Order of two Bloch levels at k = (0, 1/2, 0) in a monoclinic lattice with space group P2/c

A particle in the infinite continuum has H = −∇² + V, with

V = 0.6 C₁ − 0.6 C₂ − 0.6 C₃
C₁ = cos x
C₂ = cos y
C₃ = sin(2x − z) sin y

The coordinates are the phases bᵢ·r of the cell's reciprocal basis, so ∇² = ∂x² + 0.5∂x∂z + 1.25∂y² + 1.5∂z², with energies in units of ħ²b₁²/2m. Reciprocal vectors G = (h, j, l) have integer entries, and |G|² = h² + 0.5hl + 1.25j² + 1.5l².

At Bloch vector k = (0, 1/2, 0), sector A is even under (x, y, z) → (−x, −y, −z) and (x, −y, z + π). Sector B is odd under (−x, −y, −z) and (x, −y, z + π). Bound their lowest levels, E_A and E_B, and Δ = E_B − E_A.

Bounds are rounded outwards (lower ones down, upper ones up). Percentages and bounds on Δ come from the printed numbers.

Term by term V ≥ −(0.6×1 + 0.6×1 + 0.6×1) = −1.8, and subdividing the cell proves V ≥ v = −1.45.

Sector A has symmetrized waves of kinetic energy 0.3125, 1.3125, 1.8125, …, of which eleven are needed.

function | kinetic energy t | mean square
f₁ = cos(y/2) | 0.3125 | 1/2
f₂ = cos x cos(y/2) | 1.3125 | 1/4
f₃ = sin(x − z) sin(y/2) | 2.3125 | 1/4
f₄ = cos(3y/2) | 2.8125 | 1/2
f₅ = cos x cos(3y/2) | 3.8125 | 1/4
f₆ = cos 2x cos(y/2) | 4.3125 | 1/4
f₇ = sin(2x − z) sin(y/2) | 4.8125 | 1/4
f₈ = sin(x − z) sin(3y/2) | 4.8125 | 1/4
f₉ = sin(2x − z) sin(3y/2) | 7.3125 | 1/4
f₁₀ = sin(3x − z) sin(y/2) | 9.3125 | 1/4
f₁₁ = sin(3x − z) sin(3y/2) | 11.8125 | 1/4

C₁f₁ = f₂
C₂f₁ = (1/2) f₁ + (1/2) f₄
C₃f₁ = (1/2) f₇ + (1/2) f₉
Vf₁ = −0.3 f₁ + 0.6 f₂ − 0.3 f₄ − 0.3 f₇ − 0.3 f₉
C₁f₂ = (1/2) f₁ + (1/2) f₆
C₂f₂ = (1/2) f₂ + (1/2) f₅
C₃f₂ = (1/4) f₃ + (1/4) f₈ + (1/4) f₁₀ + (1/4) f₁₁
Vf₂ = 0.3 f₁ − 0.3 f₂ − 0.15 f₃ − 0.3 f₅ + 0.3 f₆ − 0.15 f₈ − 0.15 f₁₀ − 0.15 f₁₁

So f₁ has energy θ = 0.3125 − 0.3 = 0.0125, and squared couplings (after normalization) w₂ = 0.6²/2 = 0.18, w₄ = 0.3² = 0.09, w₇ = 0.3²/2 = 0.045 and w₉ = 0.3²/2 = 0.045. Orthogonal to f₁ and f₂, H ≥ t + v ≥ 1.8125 − 1.45 = 0.3625. So E = −0.223 is a lower bound if the Schur complement of H − E on f₁ and f₂ is nonnegative. Each other function lowers that by at most the product of its couplings over t + v − E, which leaves 1/2 × [[a, b], [b, c]], with
a = 0.2355 − 0.09/1.5855 − 0.045/3.5855 − 0.045/6.0855 ≥ 0.1587
c = 0.61775 − 0.01125/1.0855 − 0.045/2.5855 − 0.045/3.0855 − 0.01125/3.5855 − 0.01125/8.0855 − 0.01125/10.5855 ≥ 0.5698
b = 0.3
As a > 0 and ac ≥ b², E_A ≥ −0.223. From above, f₁ + u f₂ has energy (0.0125 + 0.6 u + 0.50625 u²)/(1 + 0.5 u²), and u = −0.52 gives E_A ≤ −0.143.

Sector B starts at t = 0.3125, 1.3125, 1.8125, …, of which eleven are needed.

function | t | mean square
g₁ = sin(y/2) | 0.3125 | 1/2
g₂ = cos x sin(y/2) | 1.3125 | 1/4
g₃ = sin(x − z) cos(y/2) | 2.3125 | 1/4
g₄ = sin(3y/2) | 2.8125 | 1/2
g₅ = cos x sin(3y/2) | 3.8125 | 1/4
g₆ = cos 2x sin(y/2) | 4.3125 | 1/4
g₇ = sin(2x − z) cos(y/2) | 4.8125 | 1/4
g₈ = sin(x − z) cos(3y/2) | 4.8125 | 1/4
g₉ = sin(2x − z) cos(3y/2) | 7.3125 | 1/4
g₁₀ = sin(3x − z) cos(y/2) | 9.3125 | 1/4
g₁₁ = sin(3x − z) cos(3y/2) | 11.8125 | 1/4

C₁g₁ = g₂
C₂g₁ = −(1/2) g₁ + (1/2) g₄
C₃g₁ = (1/2) g₇ − (1/2) g₉
Vg₁ = 0.3 g₁ + 0.6 g₂ − 0.3 g₄ − 0.3 g₇ + 0.3 g₉
C₁g₂ = (1/2) g₁ + (1/2) g₆
C₂g₂ = −(1/2) g₂ + (1/2) g₅
C₃g₂ = (1/4) g₃ − (1/4) g₈ + (1/4) g₁₀ − (1/4) g₁₁
Vg₂ = 0.3 g₁ + 0.3 g₂ − 0.15 g₃ − 0.3 g₅ + 0.3 g₆ + 0.15 g₈ − 0.15 g₁₀ + 0.15 g₁₁

Here θ = 0.3125 + 0.3 = 0.6125, and w₂ = 0.6²/2 = 0.18, w₄ = 0.3² = 0.09, w₇ = 0.3²/2 = 0.045 and w₉ = 0.3²/2 = 0.045. Keeping g₁ and g₂, with E = 0.342 below 1.8125 − 1.45:
a = 0.2705 − 0.09/1.0205 − 0.045/3.0205 − 0.045/5.5205 ≥ 0.1592
c = 0.63525 − 0.01125/0.5205 − 0.045/2.0205 − 0.045/2.5205 − 0.01125/3.0205 − 0.01125/7.5205 − 0.01125/10.0205 ≥ 0.5671
b = 0.3
As a > 0 and ac ≥ b², E_B ≥ 0.342. From above, g₁ + u g₂ has energy (0.6125 + 0.6 u + 0.80625 u²)/(1 + 0.5 u²), and u = −0.52 gives E_B ≤ 0.457.

So far 0.485 ≤ Δ ≤ 0.68, which already puts A lower. Now let P project on a sector's n functions of least kinetic energy, listed above or not. Ritz's upper bound ignores the rest. Schur's lower bound keeps the couplings to them, but lowers V to −1.45 among them. Aronszajn's lowers W = V + 1.45 ≥ 0 to WP(PWP)⁻¹PW, and also bounds the second level, which Temple's inequality needs.

sector | n | Ritz (upper) | Schur | Aronszajn | Temple | (upper − best lower)/splitting | time
A | 1 | 0.02 | −0.53 | −0.43 | −1.07 | 77% | 5 ms
A | 3 | −0.143 | −0.223 | −0.216 | −0.346 | 13% | 5 ms
A | 7 | −0.175 | −0.197 | −0.196 | −0.251 | 3.6% | 6 ms
A | 16 | −0.1854 | −0.1938 | −0.1935 | −0.2267 | 1.4% | 7 ms
A | 38 | −0.192257 | −0.192274 | −0.192274 | −0.192475 | 0.0029% | 11 ms
A | 85 | −0.19227166 | −0.19227267 | −0.19227266 | −0.19229109 | 0.00017% | 22 ms
B | 1 | 0.62 | −0.35 | −0.25 | no bound | 149% | 5 ms
B | 3 | 0.46 | 0.34 | 0.35 | −0.10 | 19% | 5 ms
B | 7 | 0.415 | 0.382 | 0.383 | 0.274 | 5.5% | 6 ms
B | 16 | 0.3976 | 0.3900 | 0.3902 | 0.3464 | 1.3% | 6 ms
B | 38 | 0.391539 | 0.391506 | 0.391506 | 0.390960 | 0.0057% | 9 ms
B | 85 | 0.39150982 | 0.39150882 | 0.39150882 | 0.39148190 | 0.00017% | 21 ms

Hence 0.58378048 ≤ Δ ≤ 0.58378248, and A is lower. Among all the levels at this k (uncertified), E_A is band 1 and E_B is band 2.

First-order perturbation theory gives Δ = 0.6. Second order gives 0.0125 − 0.18/1 − 0.09/2.5 − 0.045/4.5 − 0.045/7 ≈ −0.220 for A, which is provably too low, by about 4.7% of |Δ|. For B it gives 0.6125 − 0.18/1 − 0.09/2.5 − 0.045/4.5 − 0.045/7 ≈ 0.380, which is provably too low, by about 2.0% of |Δ|.

Against E_B ≈ 0.39151, at n = 7 the Ritz value, 0.41432, is 0.02281 too high and the Schur bound, 0.38207, is 0.00944 too low. The omitted part of the state has mean kinetic energy 5.3 and mean potential −0.1 (uncertified), where the bound assumes −1.45. Giving every omitted function the least of their kinetic energies, 4.3125, makes the Schur bound 0.36723, which multiplies its error by 2.6. Using the floor −1.8 instead makes the Schur bound 0.37815, which multiplies its error by 1.4.